Seven quantum particles joined as a network of 8 bonds: bounds from springs

Seven distinguishable particles of mass 1 move in the three-dimensional continuum at zero total momentum. They are bonded along 13, 16, 23, 34, 36, 47, 56, 67, and H = Σpᵢ²/2mᵢ + Σ_bonds v(r), with ħ = 1. Bound the ground-state energy E for v = −1/r and v = r⁶.

Bounds are rounded outwards (lower ones down, upper ones up), and the constants in their formulas in the safe direction. Percentages come from the printed numbers.

If the kinetic energy is at least Σap², with each p conjugate to its bond, then E is at least the sum of the lowest levels e(a) of ap² + v. The naive split divides each particle's 1/2m equally among its bonds. Any springs kr²/2 on the bonds give a split that wastes nothing: if their ground state has ⟨r²⟩ = (3/2)D on a bond, then a = kD²/2 and p = Σₗ⟨rₗ·r⟩pₗ/⟨r²⟩ (optimized Hall–Post). In the tables D, a and e are rounded down in turn, and sums count each bond of a row. For k = 1 the normal modes' z = ω² solve (z − 1)(z² − 6z + 7)(z³ − 9z² + 21z − 11) = 0, and are 0.738, 1, 1.59, 2.66, 4.41, 5.60, so Σω = ΣD ≈ 9.217.
bonds | naive a | D | a
13, 16 | 1/4 + 1/8 = 3/8 | 1.08432 | 0.58787
23, 56 | 1/2 + 1/8 = 5/8 | 1.30367 | 0.84977
34, 67 | 1/8 + 1/4 = 3/8 | 1.13573 | 0.64494
36 | 1/8 + 1/8 = 1/4 | 0.97700 | 0.47726
47 | 1/4 + 1/4 = 1/2 | 1.19275 | 0.71132

For v = −1/r, scaling gives e(a) = −0.25/a. The best springs obey k ∝ 1/D^(3/2), solved by iteration (0.05 s) and rounded.
bond | naive e | e at k = 1 | tuned k | D | a | e
13 (×2) | −0.6667 | −0.4253 | 0.85 | 1.1834 | 0.5951 | −0.4201
23 (×2) | −0.4000 | −0.2942 | 0.35 | 2.1317 | 0.7952 | −0.3144
34 (×2) | −0.6667 | −0.3877 | 0.67 | 1.3865 | 0.6439 | −0.3883
36 | −1.0000 | −0.5239 | 1 | 1.0608 | 0.5626 | −0.4444
47 | −0.5000 | −0.3515 | 0.58 | 1.5218 | 0.6716 | −0.3723
Summing over bonds gives E ≥ −4.9668 (naive), −3.0898 (k = 1) and −3.0623 (tuned k). Parabolas α + 0.0617 kr²/2 that touch v lie above it, so envelope theory gives Σα + (3/2)Σω ≤ −4.0826 + 10.9584 × √0.0617, and E ≤ −1.3605. A Gaussian with variances sD has ⟨H⟩ ≤ 2.7396/s − 5.3364/√s, so E ≤ −2.5986 at s = 1.05. Write it as exp(−ρ²/4s). Any function of this hyperradius ρ sees at most −0.60880∇² − 21.681/ρ in 18 dimensions, the operator that reproduces those terms, so E ≤ −2.6716.
Thus −3.0623 ≤ E ≤ −2.6716. Relative to the best upper bound, the three splits fall short by 86%, 16% and 15%, and the envelope misses by 49%. Tuning the springs closes 7% of the gap left at k = 1.

For v = r⁶, scaling gives e(a) ≥ 4.33859 a^(3/4). The best springs obey k ∝ D², solved by iteration (0.06 s) and rounded.
bond | naive e | e at k = 1 | tuned k | D | a | e
13 (×2) | 2.079 | 2.9127 | 0.83 | 1.19623 | 0.59385 | 2.9349
23 (×2) | 3.049 | 3.8399 | 1 | 1.31425 | 0.86362 | 3.8867
34 (×2) | 2.079 | 3.1223 | 0.87 | 1.22032 | 0.64779 | 3.1327
36 | 1.533 | 2.4912 | 0.7 | 1.10346 | 0.42616 | 2.2883
47 | 2.579 | 3.3604 | 0.92 | 1.25706 | 0.72689 | 3.4154
Summing over bonds gives E ≥ 18.526 (naive), 25.6014 (k = 1) and 25.6123 (tuned k). Parabolas α + 4.82 kr²/2 that touch v lie below it, so envelope theory gives Σα + (3/2)Σω ≥ −9.510 + 12.999 × √4.82, and E ≥ 19.028. A Gaussian with variances sD has ⟨H⟩ ≤ 3.2500/s + 1567.5 s³, so E ≤ 26.726 at s = 0.162. Functions of its hyperradius see at most −0.72223∇² + 0.19792 ρ⁶ in 18 dimensions, so E ≤ 26.403.
Thus 25.6123 ≤ E ≤ 26.403. Relative to the best upper bound, the three splits fall short by 30%, 3.0% and 3.0%, and the envelope misses by 28%. Tuning the springs closes 1% of the gap left at k = 1.